Weighted clusters for the spin-1/2 J–Q model on a six-coordinated hexagonal net, J = (0.3, 0.5, 1), Q = 2

Spins 1/2 sit on an infinite six-coordinated hexagonal net. Its 3D cell has six sites (A1 to A6), and A3(0,0,−1) is A3 shifted by (0,0,−1) cells. Each cell's 18 bonds form three symmetry classes:
class 1, J₁ = 0.3: A1–A3, A1–A3(0,0,−1), A2–A4, A2–A4(0,0,−1), A5–A6, A5–A6(0,0,−1) (making chains)
class 2, J₂ = 0.5: A1–A2, A1–A6(0,0,−2), A2–A6, A3–A4(0,−1,0), A3–A5(−1,−1,−1), A4–A5(−1,0,1) (making chains)
class 3, J₃ = 1: A1–A4(0,−1,−2), A1–A5, A2–A3(0,0,1), A2–A5(−1,0,−1), A3–A6(−1,−1,0), A4–A6(0,0,−1) (making chains)
H = Σ J Sᵢ·Sⱼ − Q Σ R counts each bond once, with Q = 2 and ħ = 1. Each cell has a term R on the rings A1–A2–A4(0,0,−1)–A6(0,0,−2), A1–A2–A6–A5, A1–A3(0,0,−1)–A2(0,0,−2)–A6(0,0,−2), A1–A3–A5(−1,−1,−1)–A4(0,−1,−2), A2–A4–A3(0,1,0)–A5(−1,0,−1) and A3–A4(0,−1,0)–A5(−1,−1,1)–A6(−1,−1,0). On a ring 1–2–3–4, R = Π₁₂Π₃₄ + Π₁₄Π₂₃, with the singlet projector Πᵢⱼ = 1/4 − Sᵢ·Sⱼ. Bound the ground-state energy per site, e.

Bounds are rounded outwards (lower ones down, upper ones up). Unless stated otherwise, gaps and percentages come from the printed numbers.

Let c₁, c₂, c₃ be the means of ⟨S·S⟩ over each class and r that of ⟨R⟩ over the rings. Then e = 0.3 c₁ + 0.5 c₂ + c₃ − 2r. One bond has S·S = −3/4, 1/4 at total spin 0, 1, with levels −0.225, 0.075 in class 1; −0.375, 0.125 in class 2; −0.75, 0.25 in class 3. R lies between 0 and 3/2. Term by term, e ≥ −0.225 − 0.375 − 0.75 − 3 = −4.3500.

Any state bounds e from above. These repeat a unit along the given cell vectors, perhaps with commuting or disjoint gates on top, so that interval arithmetic can evaluate them on the infinite lattice.
optimized unit | repeated by | e ≤
18 unentangled spins | (1,0,0) (0,1,0) (0,0,3) | −1.2238
one 16-site and one 2-site cluster | (1,0,0) (0,1,0) (0,0,3) | −1.4375
one 16-site and one 2-site cluster joined by four 4-site and one 2-site gate | (1,0,0) (0,1,0) (0,0,3) | −1.5430

For Anderson's cluster bound, spread one cell's total couplings, 1.8 for c₁, 3 for c₂, 6 for c₃ and −12 for r, over the matching terms in a cluster, to make an operator W. Averaged over its symmetry copies, ⟨W⟩ = 6e in the ground state, so e ≥ λ/6 for its lowest eigenvalue λ. The weights can be tuned, and other terms added with weights that cancel over equivalent places, since neither changes that average. These are five of 46 clusters tried with tuned weights, each the best trade-off of bound and simplicity in its size range, except V, picked as a weaker contrast:
I, a class-1 bond with four of its ten neighbours: A1, A3, A5(−1,−1,−1), A4(0,−1,−2), A1(0,0,1), A2(0,0,−1)
II, A1 with five of its six neighbours and two further sites: A1, A3(0,0,−1), A3, A6(0,0,−2), A2, A5, A4(0,0,−1), A2(0,0,−1)
III, A1 with its six neighbours and four further sites: A1, A3(0,0,−1), A3, A6(0,0,−2), A2, A5, A4(0,−1,−2), A4(0,0,−1), A2(0,0,−1), A6(0,0,−1), A1(0,0,−1)
IV, A1 with its six neighbours and six further sites: A1, A3(0,0,−1), A3, A6(0,0,−2), A2, A5, A4(0,−1,−2), A6(0,0,−1), A2(0,0,−1), A1(0,0,−1), A5(0,0,−1), A4(0,0,−1), A5(−1,−1,−1)
V, a pentagon with eight of its 19 neighbours: A1, A2, A4(0,0,−1), A2(0,0,−1), A3, A6(0,0,−1), A1(0,0,1), A6(0,0,−2), A4, A3(0,0,−1), A1(0,0,−1), A5, A6

The table has certified lower bounds on e, with the number of free weights in brackets. The gap is from a row's best bound to the best trial state's energy, relative to 1.2930, that state's depth below the infinite-temperature energy −0.25.
cluster | sites | bonds by class | equal weights | tuned weights | added pair terms | added four-site terms | gap | seconds
I | 6 | 2+2+2 | −3.6037 | −2.8114 (3) | −2.8013 (4) | none free | 97% | <0.1
II | 8 | 4+2+3 | −3.7176 | −2.4953 (6) | −2.4092 (14) | −2.3738 (20) | 64% | 0.2
III | 11 | 6+4+4 | −3.5729 | −2.3086 (11) | −2.2079 (32) | not run | 51% | 1
IV | 13 | 8+6+5 | −3.0880 | −2.1571 (18) | −2.0890 (51) | not run | 42% | 7
V | 13 | 9+6+4 | −3.4263 | −2.3413 (18) | −2.2862 (58) | not run | 57% | 8
On IV, tuned weights close 60% of the gap from −3.0880 and added pair terms 4.4%. The 11 sites of III beat the 13 of V by 0.0783.

Number the sites of III from 1 to 11. Each row's terms share its weight evenly.
for | terms | equal weight | mean in a ground state of that W | tuned weight
c₁ | 1–2 | 0.3 | −0.010 | 4.37
c₁ | 1–3 | 0.3 | 0.007 | 5.21
c₁ | 2–11 | 0.3 | −0.693 | 0.34
c₁ | 5–8 | 0.3 | −0.466 | −9.24
c₁ | 6–10 | 0.3 | −0.687 | 0.49
c₁ | 8–9 | 0.3 | −0.007 | 0.63
c₂ | 1–4 | 0.75 | −0.465 | 1.73
c₂ | 1–5 | 0.75 | −0.530 | −0.39
c₂ | 9–10 | 0.75 | −0.204 | 0.89
c₂ | 9–11 | 0.75 | −0.206 | 0.77
c₃ | 1–6 | 1.5 | −0.034 | 6.18
c₃ | 1–7 | 1.5 | −0.035 | 5.99
c₃ | 3–9 | 1.5 | −0.663 | 1.46
c₃ | 4–8 | 1.5 | −0.532 | −7.63
r | 1–5–8–4 | −12 | 1.494 | −12
Equal weights let c₃ be −0.663 on 3–9 but −0.034 on the equivalent 1–6. Tuning gives these two terms the weights 1.5 and 6.2, and both means become −0.281 in a mixture of the tuned W's lowest states. For total Sᶻ = 1/2, 3/2, 5/2, 7/2, 9/2, W's lowest levels are −13.8518, −13.8518, −13.8511, −13.8124, −11.5815, and no other sector goes below the least of them. With these rounded weights, interval Cholesky factorization proves W ≥ −13.8518, so e ≥ −2.3087. The table's −2.3086 comes from a separate certificate, with the weights tuned to seven decimals.

That optimum still tells apart operators that the lattice makes equivalent. Added terms equalize the sets (a), (b) and (c) in turn, each the best of up to four tried, using nine of the 21 further free weights.
set | added terms | mean just before its turn | weight
(a) | S·S on 1–9 | 0.048 | 0.12
(a) | S·S on 1–10 | 0.085 | −0.48
(a) | S·S on 2–7 | 0.243 | 1.44
(a) | S·S on 4–9 | 0.004 | −0.22
(a) | S·S on 4–11 | −0.145 | −0.22
(a) | S·S on 5–10 | −0.130 | −0.64
(b) | S·S on 1–11 | −0.004 | −0.09
(b) | S·S on 2–3 | 0.140 | 0.62
(b) | S·S on 4–10 | −0.037 | −0.15
(b) | S·S on 5–9 | −0.045 | −0.38
(c) | S·S on 3–6 | 0.176 | 0.9
(c) | S·S on 3–8 | 0.043 | −0.9
The 15 earlier weights are now 5.68, 5.49, 0.05, −9.68, 0.18, 0.08, 2.88, −0.13, 0.17, 0.08, 6.13, 6.52, 0.31, −6.96, −12. With this rounding, W ≥ −13.3093, so e ≥ −2.2183, a gain of 0.0904. With unrounded weights, the three steps bring 72%, 17% and 11% of the gain. The table's −2.2079 comes from a separate certificate, with all 32 free weights tuned to seven decimals.

The best lower bound is the table's entry for IV with added pair terms, whose certificate isn't printed. So −2.0890 ≤ e ≤ −1.5430, which is 0.3192 to 0.8652 below the unentangled state's −1.2238. Diagonalizing 18 sites with periods (1,0,0) (0,1,0) (0,0,3) gives an uncertified −1.8074.
uncertified mean | optimum of cluster IV | best trial state | difference × coefficient in e
c₁ | −0.1969 | −0.1123 | 0.0254
c₂ | −0.3215 | −0.3241 | −0.0013
c₃ | −0.2605 | −0.2559 | 0.0046
r | 0.8043 | 0.5457 | 0.5172
The last column adds up to 0.5459, which differs from cluster IV's gap of 0.5460 owing to rounding.

Retuning cluster IV, without added terms, at other values of Q gives these bounds, beside its uncertified means:
Q | e ≥ | c₁ | c₂ | c₃ | r
0.5 | −0.9645 | −0.18 | −0.33 | −0.37 | 0.74
1 | −1.3503 | −0.20 | −0.34 | −0.33 | 0.79
1.5 | −1.7507 | −0.20 | −0.35 | −0.30 | 0.81
2.5 | −2.5664 | −0.21 | −0.35 | −0.28 | 0.82
3 | −2.9774 | −0.21 | −0.35 | −0.27 | 0.82
4 | −3.8021 | −0.21 | −0.35 | −0.26 | 0.83
Used as a trial state at another Q, the original ground state has energy e + (−r)(Q − 2), which can't be below that row's bound. Since e ≤ −1.5430, Q = 4 gives r ≤ (−3.8021 + 1.5430)/(−2) ≤ 1.130 and Q = 0.5 gives r ≥ (−0.9645 + 1.5430)/1.5 ≥ 0.385.